O(3) quantum rotors on the honeycomb lattice with second neighbours

Each site of the infinite honeycomb lattice with second neighbours (short bonds to first and long bonds to second neighbours) has a unit vector n with 3 components, whose squared angular momentum L² has levels l(l + 1). A site has 3 short bonds and 6 long bonds.
H = ½ Σ L_i² − Σ_short n_i·n_j − ¼ Σ_long n_i·n_j.
Bound the ground-state energy per site, e.

Bounds are rounded outwards (lower ones down, upper ones up). Gaps come from the printed bounds.

Write the coupling as −(9/4)n·γn, where the matrix γ has 2/9 on short bonds and 1/18 on long bonds. Then −1 ≤ γ ≤ 1, and dropping L² gives e ≥ −9/4. Next give each bond the share |γ_ij| of its ends' kinetic energy. Its ground state is rotation invariant, and there it is |γ_ij| times the pendulum L² − (9/2) cos θ, with cos θ = n_i·n_j, which is tridiagonal on the zonal harmonics C_l, since cos θ C_l = ((l + 1)C_(l+1) + l C_(l−1))/(2l + 1). Its off-diagonal entries are negative, so putting any positive numbers in place of the C_l bounds it by the least ratio of a row's value to its C_l. Successive ratios C_l/C_(l−1) = 0.452, 0.238, 0.169, 1, 1, … give at least −2.034. The shares add up to ½ per site, so e ≥ −1.017.

Completing a square gives L_i² ≥ div F_i − F_i² for any tangent field F_i. For a matrix B = b(γ), let F_i be the part of (Bn)_i tangent to the sphere, and s = n_i·(Bn)_i. Then L_i² ≥ 2(B_ii − s) + s² − (Bn)_i², and s² − 2s ≥ −1. What is left of H is a quadratic form in unit vectors, which its extreme eigenvalue bounds, so
e ≥ tr b − 1/2 − ½ max(b² + (9/2)γ),
with the trace taken per site and the maximum over −1 ≤ γ ≤ 1. Closed walks, with steps u = 2/9 and v = 1/18, give tr γ² = 3u² + 6v² = 1/6, tr γ³ = 18u²v + 12v³ = 25/486, tr γ⁴ = 15u⁴ + 180u²v² + 90v⁴ ≈ 0.0649, tr γ⁵ = 240u⁴v + 1260u²v³ + 360v⁵ ≈ 0.0434 and tr γ⁶ = 93u⁶ + 3240u⁴v² + 9450u²v⁴ + 2040v⁶ ≈ 0.0401, while tr γ = 0.
b = 1.83 − 1.23γ has tr b = 1.83 and b² + (9/2)γ = 3.3489 − 0.0018γ + 1.5129γ² ≤ 4.864, so e ≥ −1.102.
b = 2.12 − 1.21γ − 0.68γ² has tr b ≈ 2.00667 and b² + (9/2)γ = 4.4944 − 0.6304γ − 1.4191γ² + 1.6456γ³ + 0.4624γ⁴ ≤ 4.553, so e ≥ −0.770.
b = 2.13 − 1.08γ − 0.53γ² − 0.32γ³ has tr b ≈ 2.02521 and b² + (9/2)γ = 4.5369 − 0.1008γ − 1.0914γ² − 0.2184γ³ + 0.9721γ⁴ + 0.3392γ⁵ + 0.1024γ⁶ ≤ 4.54, so e ≥ −0.745.
The spherical model's b = √(4.5 − (9/2)γ) has tr b ≥ 2.0546 by Gauss quadrature, so e ≥ −0.696, which is the spin-wave energy less 1/2.

From above, independent rotors with |ψ|² = exp(κ cos θ) have ⟨cos θ⟩ = m(κ) = coth κ − 1/κ and energy ¼κm − (9/4)m². At κ = 3.5, m = 0.7161 and e ≤ −0.527. If |ψ|² is the distribution of the directions of correlated Gaussian vectors, the bound is only −0.354.

The table collects the lower bounds, by the degree of b. Gaps to −0.527 are relative to the best trial state's |e|, 0.527.
method | e ≥ | gap | seconds
single bonds | −1.017 | 93% | –
degree 1 | −1.102 | 109% | 0.004
degree 2 | −0.770 | 46% | 0.005
degree 3 | −0.745 | 41% | 0.009
degree 5 | −0.709 | 35% | 0.008
degree 8 | −0.699 | 33% | 0.04
square root | −0.696 | 32% | 0.09
So −0.696 ≤ e ≤ −0.527. Second-order perturbation theory gives −(3/2 × 1 + 3 × 1/16)/6 ≈ −0.281, above a trial state. Spin waves give −9/4 + 2.055 ≈ −0.20, above a trial state.

With N components, the coupling scaled as N(N − 1), and the better lower bound's gap relative to the size of the upper bound:
N | factor | e ≥ (bonds) | e ≥ (square root) | e ≤ | state | gap
2 | 1/3 | −0.355 | −0.282 | −0.199 | product | 42%
5 | 10/3 | −3.27 | −2.00 | −1.57 | product | 27%
9 | 12 | −11.48 | −6.53 | −5.27 | product | 24%
16 | 40 | −37.78 | −20.67 | −18.32 | Gaussian | 13%
32 | 496/3 | −154.89 | −82.63 | −77.83 | Gaussian | 6.2%